Bosons at fillings 1, 3/2 and 20 of the lowest Landau level, between two metal gates

Spinless bosons on the infinite plane are confined to the lowest Landau level, with ν particles per flux quantum. Lengths are in magnetic lengths. Metal planes lie at distance 5 on both sides. The pair potential is v(r) = Σⱼ (−1)ʲ/√(r² + 100j²), summed over all integers j, with transform v̂(k) = 2π tanh(5k)/k. We bound ε, the least interaction energy per particle less the uniform mean field, in this projected model.

Bounds are rounded outwards: lower ones and their terms down, and upper ones (the trial states' energies) up. Gaps and percentages come from the printed numbers.

The guiding centres Rⱼ have a structure factor s = ⟨|Σⱼ exp(ik·Rⱼ)|²⟩/N ≥ 0, averaged over angles and without the mean density's peak. Write x = k² and [f] = ∫s f exp(−x/2) dx. A particle has on average aₘ = 2ν − 2(−1)ᵐ + [Lₘ] ≥ 0 partners of relative angular momentum m, with Laguerre's Lₘ(x). The statistics make aₘ = 0 for odd m. With U = v̂/(4π), ε = ε₀ + [U]/2, where ε₀ = −½∫U exp(−x/2) dx = −0.5583, rounded down. Since s ≥ 0, any W ≤ U has [W] ≤ [U]. A certificate is a W whose moment the constraints bound from below. Interval arithmetic proves each inequality for all x > 0.

ν = 1.
W = −0.0461L₁ + 0.0098L₃ + 0.0061L₄ + 0.0023L₅ = −0.0279 − 0.0192x + 0.089x²/2 − 0.0572x³/6 + 0.0176x⁴/24 − 0.0023x⁵/120 ≤ U

x | 0.5 | 1 | 2 | 4 | 6.5 | 10 | 14
U | 0.7059 | 0.5000 | 0.3536 | 0.2500 | 0.1961 | 0.1581 | 0.1336
W | −0.0275 | −0.0114 | 0.0466 | 0.1653 | 0.1960 | 0.1134 | 0.1293

So [W] = 0.0802 + 0.0558ν + 0.0061a₄, and ε ≥ −0.5583 + 0.0680 = −0.4903.

ν = 3/2.
W = −0.034L₁ + 0.006L₃ = −0.028 + 0.016x + 0.018x²/2 − 0.006x³/6 ≤ U

x | 0.5 | 1 | 2 | 4 | 7.4 | 10 | 15
U | 0.7059 | 0.5000 | 0.3536 | 0.2500 | 0.1838 | 0.1581 | 0.1291
W | −0.0179 | −0.0040 | 0.0320 | 0.1160 | 0.1780 | 0.0320 | −1.138

So [W] = 0.056 + 0.056ν, and ε ≥ −0.5583 + 0.0700 = −0.4883.

ν = 20. Use the same certificate.

So [W] = 0.056 + 0.056ν, and ε ≥ −0.5583 + 0.5880 = 0.0297.

From above, a condensate with one vortex in each cell of area 2π has ε = νΣU(G²) exp(−G²/2), over nonzero reciprocal vectors. The triangular lattice's first shells, of six each, have G² = 4π/√3 times 1, 3 and 4, where U = 0.1856, 0.1072 and 0.09281. The table sums all shells, unrounded. Laughlin's 1/p state has aₘ = 0 for m < p, so its energy is at most the largest that the constraints then allow.

State | ν = 1 | ν = 3/2 | ν = 20
triangular vortex lattice | 0.030 | 0.045 | 0.593
square vortex lattice | 0.036 | 0.054 | 0.711
domains of Laughlin's 1/2 and a vortex lattice | 0.340 (lattice at ν = 5/4) | 0.464 (lattice at ν = 7/4) | –

Optimized lower bounds follow, first from the pair constraints up to a given m, and last with one group of them left out.

Constraints | ν = 1 | ν = 3/2 | ν = 20 | Time
s ≥ 0 alone | −0.559 | −0.559 | −0.559 | –
m ≤ 1 | −0.559 | −0.559 | −0.559 | 0.06 s
m ≤ 3 | −0.501 | −0.486 | 0.048 | 0.03 s
m ≤ 5 | −0.491 | −0.476 | 0.069 | 0.03 s
m ≤ 7 | −0.491 | −0.476 | 0.069 | 0.05 s
m ≤ 11 | −0.489 | −0.475 | 0.072 | 0.04 s
m ≤ 15 | −0.488 | −0.474 | 0.072 | 0.1 s
m ≤ 19 | −0.488 | −0.474 | 0.072 | 0.08 s
m ≤ 19 without the statistics' zeros | −0.559 | −0.559 | −0.559 | –
m ≤ 19 without aₘ ≥ 0 | −0.499 | −0.485 | 0.063 | –

With gaps relative to |ε₀|:
At ν = 1, −0.488 ≤ ε ≤ 0.030 (93%).
At ν = 3/2, −0.474 ≤ ε ≤ 0.045 (93%).
At ν = 20, 0.072 ≤ ε ≤ 0.593 (93%).

The first amplitudes at the relaxations' optima are uncertified, and 0 means under 0.0005.

m | 0 | 2 | 4 | 6
pseudopotential Vₘ | 0.751 | 0.203 | 0.119 | 0.0815
ν = 1: aₘ with pair constraints | 0.72 | 7.38 | 0 | 4.36
in the best trial state | 2.32 | 6.13 | 0 | 8.57
ν = 3/2: aₘ with pair constraints | 1.87 | 10.47 | 0 | 8.32
in the best trial state | 3.48 | 9.20 | 0 | 12.86
ν = 20: aₘ with pair constraints | 44.77 | 123.97 | 0 | 165.88
in the best trial state | 46.38 | 122.63 | 0 | 171.42